Order of two Bloch levels at H in a hexagonal lattice with space group P3̄m1

A particle in the infinite continuum has H = −∇² + V, with

V = 0.2 C₁ + 0.1 C₂
C₁ = cos x + cos y + cos(x − y)
C₂ = cos(x + z) + cos(y − z) + cos(x − y − z)

The coordinates are the phases bᵢ·r of the cell's reciprocal basis, so ∇² = ∂x² + ∂x∂y + ∂y² + 1.5∂z², with energies in units of ħ²b₁²/2m. Reciprocal vectors G = (h, j, l) have integer entries, and |G|² = h² + hj + j² + 1.5l².

At Bloch vectors ±k, with k = (1/3, 1/3, 1/2), sector A is odd under (x, y, z) → (−x + y, y, z) and (y, x, −z). Sector B is odd under (−x + y, y, z) and (x − y, x, −z). Bound their lowest levels, E_A and E_B, and Δ = E_B − E_A.

Bounds are rounded outwards (lower ones down, upper ones up), and each term in a sum's upper bound is rounded up. Percentages, and bounds on Δ for this V, come from the printed numbers.

Term by term V ≥ −(0.2×3 + 0.1×3) = −0.9, and subdividing the cell proves V ≥ v = −0.601.

Sector A has symmetrized waves of kinetic energy 17/24, 41/24, 65/24, …, of which seven are needed.

function | kinetic energy t | mean square
f₁ = [sin(2x/3 − y/3) − sin(x/3 − 2y/3) − sin(x/3 + y/3)] sin(z/2) | 17/24 | 3/4
f₂ = [sin(4x/3 − 2y/3) − sin(2x/3 − 4y/3) − sin(2x/3 + 2y/3)] sin(z/2) | 41/24 | 3/4
f₃ = cos(5x/3 − 4y/3 − z/2) − cos(5x/3 − y/3 + z/2) − cos(4x/3 − 5y/3 − z/2) + cos(4x/3 + y/3 + z/2) + cos(x/3 − 5y/3 + z/2) − cos(x/3 + 4y/3 − z/2) | 65/24 | 3
f₄ = cos(5x/3 − 4y/3 + z/2) − cos(5x/3 − y/3 − z/2) − cos(4x/3 − 5y/3 + z/2) + cos(4x/3 + y/3 − z/2) + cos(x/3 − 5y/3 − z/2) − cos(x/3 + 4y/3 + z/2) | 65/24 | 3
f₅ = [sin(2x/3 − y/3) − sin(x/3 − 2y/3) − sin(x/3 + y/3)] sin(3z/2) | 89/24 | 3/4
f₆ = [sin(4x/3 − 2y/3) − sin(2x/3 − 4y/3) − sin(2x/3 + 2y/3)] sin(3z/2) | 113/24 | 3/4
f₇ = cos(5x/3 − 4y/3 − 3z/2) − cos(5x/3 − y/3 + 3z/2) − cos(4x/3 − 5y/3 − 3z/2) + cos(4x/3 + y/3 + 3z/2) + cos(x/3 − 5y/3 + 3z/2) − cos(x/3 + 4y/3 − 3z/2) | 137/24 | 3

C₁f₁ = f₁ − f₂ + (1/4) f₃ − (1/4) f₄
C₂f₁ = −(1/2) f₁ + (1/2) f₂ − (1/4) f₃ + (1/2) f₅ − (1/2) f₆ + (1/4) f₇
Vf₁ = 0.15 f₁ − 0.15 f₂ + 0.025 f₃ − 0.05 f₄ + 0.05 f₅ − 0.05 f₆ + 0.025 f₇

So f₁ has energy θ = 17/24 + 0.15 = 103/120, and squared couplings (after normalization) w₂ = 0.15² = 0.0225, w₃ = 0.025²×4 = 0.0025, w₄ = 0.05²×4 = 0.01, w₅ = 0.05² = 0.0025, w₆ = 0.05² = 0.0025 and w₇ = 0.025²×4 = 0.0025. Orthogonal to f₁, H ≥ t + v ≥ 41/24 − 0.601 = 1661/1500. By the Schur complement, any E below 1661/1500 with Σ w/(t + v − E) ≤ θ − E is a lower bound. At E = 0.777 the sum is 0.0225/(991/3000) + 0.0125/(3991/3000) + 0.0025/(6991/3000) + 0.0025/(9991/3000) + 0.0025/(12991/3000) ≤ 0.0682 + 0.0094 + 0.0011 + 0.0008 + 0.0006 = 0.0801, and θ − E = 61/750, so E_A ≥ 0.777. Temple's inequality, with variance Σw = 0.0425 and the second level at least 1661/1500, gives 103/120 − 0.0425/0.249 ≥ 0.687. V averages 0 in f₂, so f₁ + u f₂ has energy (103/120 − 0.3 u + (41/24) u²)/(1 + u²), and u = 0.17 gives E_A ≤ 0.833.

Sector B starts at t = 17/24, 41/24, 65/24, …, of which seven are needed.

function | t | mean square
g₁ = [sin(2x/3 − y/3) − sin(x/3 − 2y/3) − sin(x/3 + y/3)] cos(z/2) | 17/24 | 3/4
g₂ = [sin(4x/3 − 2y/3) − sin(2x/3 − 4y/3) − sin(2x/3 + 2y/3)] cos(z/2) | 41/24 | 3/4
g₃ = sin(5x/3 − 4y/3 − z/2) + sin(5x/3 − y/3 + z/2) − sin(4x/3 − 5y/3 − z/2) − sin(4x/3 + y/3 + z/2) − sin(x/3 − 5y/3 + z/2) − sin(x/3 + 4y/3 − z/2) | 65/24 | 3
g₄ = sin(5x/3 − 4y/3 + z/2) + sin(5x/3 − y/3 − z/2) − sin(4x/3 − 5y/3 + z/2) − sin(4x/3 + y/3 − z/2) − sin(x/3 − 5y/3 − z/2) − sin(x/3 + 4y/3 + z/2) | 65/24 | 3
g₅ = [sin(2x/3 − y/3) − sin(x/3 − 2y/3) − sin(x/3 + y/3)] cos(3z/2) | 89/24 | 3/4
g₆ = [sin(4x/3 − 2y/3) − sin(2x/3 − 4y/3) − sin(2x/3 + 2y/3)] cos(3z/2) | 113/24 | 3/4
g₇ = sin(5x/3 − 4y/3 − 3z/2) + sin(5x/3 − y/3 + 3z/2) − sin(4x/3 − 5y/3 − 3z/2) − sin(4x/3 + y/3 + 3z/2) − sin(x/3 − 5y/3 + 3z/2) − sin(x/3 + 4y/3 − 3z/2) | 137/24 | 3

C₁g₁ = g₁ − g₂ + (1/4) g₃ + (1/4) g₄
C₂g₁ = (1/2) g₁ − (1/2) g₂ + (1/4) g₃ + (1/2) g₅ − (1/2) g₆ + (1/4) g₇
Vg₁ = 0.25 g₁ − 0.25 g₂ + 0.075 g₃ + 0.05 g₄ + 0.05 g₅ − 0.05 g₆ + 0.025 g₇

Here θ = 17/24 + 0.25 = 23/24, and w₂ = 0.25² = 0.0625, w₃ = 0.075²×4 = 0.0225, w₄ = 0.05²×4 = 0.01, w₅ = 0.05² = 0.0025, w₆ = 0.05² = 0.0025 and w₇ = 0.025²×4 = 0.0025. E must stay below 41/24 − 0.601 = 1661/1500. At E = 0.75 the sum is 0.0625/(134/375) + 0.0325/(509/375) + 0.0025/(884/375) + 0.0025/(1259/375) + 0.0025/(1634/375) ≤ 0.175 + 0.024 + 0.002 + 0.001 + 0.001 = 0.203, and θ − E = 5/24, so E_B ≥ 0.75. Temple's inequality, with variance Σw = 0.1025, gives 23/24 − 0.1025/0.149 ≥ 0.27. V averages 0 in g₂, so g₁ + u g₂ has energy (23/24 − 0.5 u + (41/24) u²)/(1 + u²), and u = 0.3 gives E_B ≤ 0.89.

So far −0.083 ≤ Δ ≤ 0.113, which leaves the order open. Now let P project on a sector's n functions of least kinetic energy, listed above or not. Ritz's upper bound ignores the rest. Schur's lower bound keeps the couplings to them, but lowers V to −0.601 among them. Aronszajn's lowers W = V + 0.601 ≥ 0 to WP(PWP)⁻¹PW, and also bounds the second level, which Temple's inequality needs.

sector | n | Ritz (upper) | Schur | Aronszajn | Temple | (upper − best lower)/splitting | time
A | 1 | 0.859 | 0.778 | 0.784 | 0.732 | 164% | 5 ms
A | 4 | 0.8278 | 0.8256 | 0.8256 | 0.8198 | 4.8% | 5 ms
A | 11 | 0.826115 | 0.826089 | 0.826089 | 0.825939 | 0.057% | 5 ms
A | 25 | 0.82609185 | 0.82609163 | 0.82609163 | 0.82608924 | 0.00048% | 6 ms
B | 1 | 0.96 | 0.75 | 0.78 | 0.67 | 393% | 5 ms
B | 4 | 0.8742 | 0.8713 | 0.8713 | 0.8631 | 6.3% | 5 ms
B | 11 | 0.871914 | 0.871860 | 0.871861 | 0.871529 | 0.12% | 5 ms
B | 25 | 0.87186611 | 0.87186581 | 0.87186581 | 0.87186239 | 0.00066% | 7 ms

Hence 0.04577396 ≤ Δ ≤ 0.04577448, and A is lower. Among all the levels at this k (uncertified), E_A is band 5 and E_B is band 6.

First-order perturbation theory gives Δ = 0.1. Second order gives 103/120 − 0.0225/1 − 0.0125/2 − 0.0025/3 − 0.0025/4 − 0.0025/5 ≈ 0.8276 for A, which is provably too high, by about 3.3% of |Δ|. For B it gives 23/24 − 0.0625/1 − 0.0325/2 − 0.0025/3 − 0.0025/4 − 0.0025/5 ≈ 0.8776, which is provably too high, by about 13% of |Δ|.

With λV in place of V, the two unrounded second-order sums predict Δ ≈ 0.1 λ − 0.05 λ².

λ | predicted | certified Δ
−1 | −0.150 | [−0.143, −0.142]
0.25 | 0.0219 | [0.0217, 0.0218]
0.5 | 0.0375 | [0.0367, 0.0368]
1 | 0.0500 | [0.0457, 0.0458]
2 | 0 | [−0.00504, −0.00503]
4 | −0.400 | [−0.195, −0.194]

By continuity the two levels cross between λ = 1 and 2.